The one-dimensional exponential model of He₂⁺

Three electrons on a continuous line repel by w(r) = exp(−r/2), in atomic units. Fixed nuclei of charges 2 and 2 at x = −1.25 and 1.25 attract each with v(x) = −2 exp(−|x + 1.25|/2) − 2 exp(−|x − 1.25|/2). E is the lowest quartet, and E′ the second quartet. Nuclear repulsion is not included.

Bounds, including those on v, orbital energies and Onsager's cost, are rounded outwards (lower ones down, upper ones up). Gaps and the percentage recovered come from the printed numbers.

Cutting the line at ±18 with Neumann conditions can only lower E, and v ≥ −0.001 outside. With one, two or three electrons out there, their repulsion dropped and the rest bounded as below, the energy is at least −3.446 − 0.001 = −3.447, −2.104 − 2 × 0.001 = −2.106 or −3 × 0.001 = −0.003. So a lower bound for |x| < 18 holds on the whole line, up to −3.447.

At the nuclei, v(1.25) = −2 exp(−1.25) − 2 = −2.573. Inside the cuts, orbitals 1 to 7 have energies of at least −2.1037, −1.6775, −1.0147, −0.6189, −0.3285, −0.1341, −0.0336. Dropping w gives E ≥ −2.1037 − 1.6775 − 1.0147 = −4.7959.

Onsager: w is positive definite, so the three electrons with countercharges 1 and 1 at −1.25 and 1.25 have energy ≥ 0, self-terms included. In place of their repulsion, v becomes −exp(−|x + 1.25|/2) − exp(−|x − 1.25|/2), at a cost of ½(3 + 1² + 1²)w(0) + w(2.5) ≤ 2.787. The new levels inside the cuts give E ≥ −1.001 − 0.665 − 0.291 − 2.787 = −4.744, recovering 5% of w's effect (about 0.953).

A preliminary trial state gives E ≤ −3.84. Bazley's inequality w ≥ P[P(w + c)⁻¹P]⁻¹P − c holds for any projection P and shift c > 0. If P keeps the orbital products with energy under the cutoff −3.84 + 3c, all others stay at or above −3.84, and a finite matrix gives the bound. Projected singly, the pairs in the orbitals (1,2,3), even or odd under exchange, would trade means for harmonic means:
pair | number | ⟨w⟩ | 1/⟨1/(w + 0.05)⟩ − 0.05
(1,2) odd | 1 | 0.507 − 0.154 ≈ 0.353 | 0.298
(1,3) odd | 1 | 0.420 − 0.056 ≈ 0.364 | 0.292
(2,3) odd | 1 | 0.411 − 0.098 ≈ 0.313 | 0.201
First order is about −4.7959 + 0.353 + 0.364 + 0.313 ≈ −3.766. The cutoff −3.69 keeps nine quartets and gives −3.882. The best trial state's main configurations in the first eight orbitals have these uncertified weights.
orbitals | energy | in that matrix's lowest state | in the best trial state
(1,2,3) | −2.1037 − 1.6775 − 1.0147 = −4.7959 | 0.9258 | 0.8941
(1,2,5) | −2.1037 − 1.6775 − 0.3285 = −4.1097 | 0.0553 | 0.0743
(1,3,4) | −2.1037 − 1.0147 − 0.6189 = −3.7373 | 0.0187 | 0.0297
(2,3,5) | −1.6775 − 1.0147 − 0.3285 = −3.0207 | left out | 0.0004
(1,2,7) | −2.1037 − 1.6775 − 0.0336 = −3.8148 | 0.0002 | 0.0003
(1,3,6) | −2.1037 − 1.0147 − 0.1341 = −3.2525 | left out | 0.0003
all others | – | under 0.0005 | 0.0009

Rayleigh–Ritz with walls at ±18 gives upper bounds, and gaps are relative to w's effect, 0.953.
c | cutoff | Neumann states | lower | upper | gap | time
0.05 | −3.69 | 9 | −3.882 | −3.839 | 4.5% | 40 ms
0.3 | −2.94 | 28 | −3.854 | −3.840 | 1.5% | 40 ms
0.7 | −1.74 | 144 | −3.8448 | −3.8418 | 0.31% | 70 ms
1 | −0.84 | 366 | −3.8436 | −3.8423 | 0.14% | 0.12 s
1.5 | 0.66 | 1128 | −3.84303 | −3.84260 | 0.045% | 0.71 s
With fewer states, Neumann cuts at ±3 give −4.032 inside but only −4.616 outside, and walls there give −3.247. Neumann cuts at ±7 give −3.845 inside and −3.592 outside, and walls there give −3.841. Altogether −3.84303 ≤ E ≤ −3.84260.

The same method encloses the other state.
state | bound without w (inside the cuts) | main orbitals and weight | lower | upper | minus E
second quartet | −4.4001 | (1,2,4), 77% | −3.60316 | −3.60294 | [0.23944, 0.24009]

Moving the two nuclei gives:
distance | nuclear repulsion | that plus E | E′ − E
1.5 | 4w(1.5) = 1.8895 | [−2.2365, −2.2347] | [0.2376, 0.2406]
2 | 4w(2) = 1.4715 | [−2.5138, −2.5123] | [0.23513, 0.23751]
2.5 | 4w(2.5) = 1.146019 | [−2.69702, −2.69658] | [0.23944, 0.24009]
3 | 4w(3) = 0.8925 | [−2.8156, −2.8145] | [0.24301, 0.24460]
4 | 4w(4) = 0.5413 | [−2.92860, −2.92783] | [0.23401, 0.23521]
The total falls at each step outwards.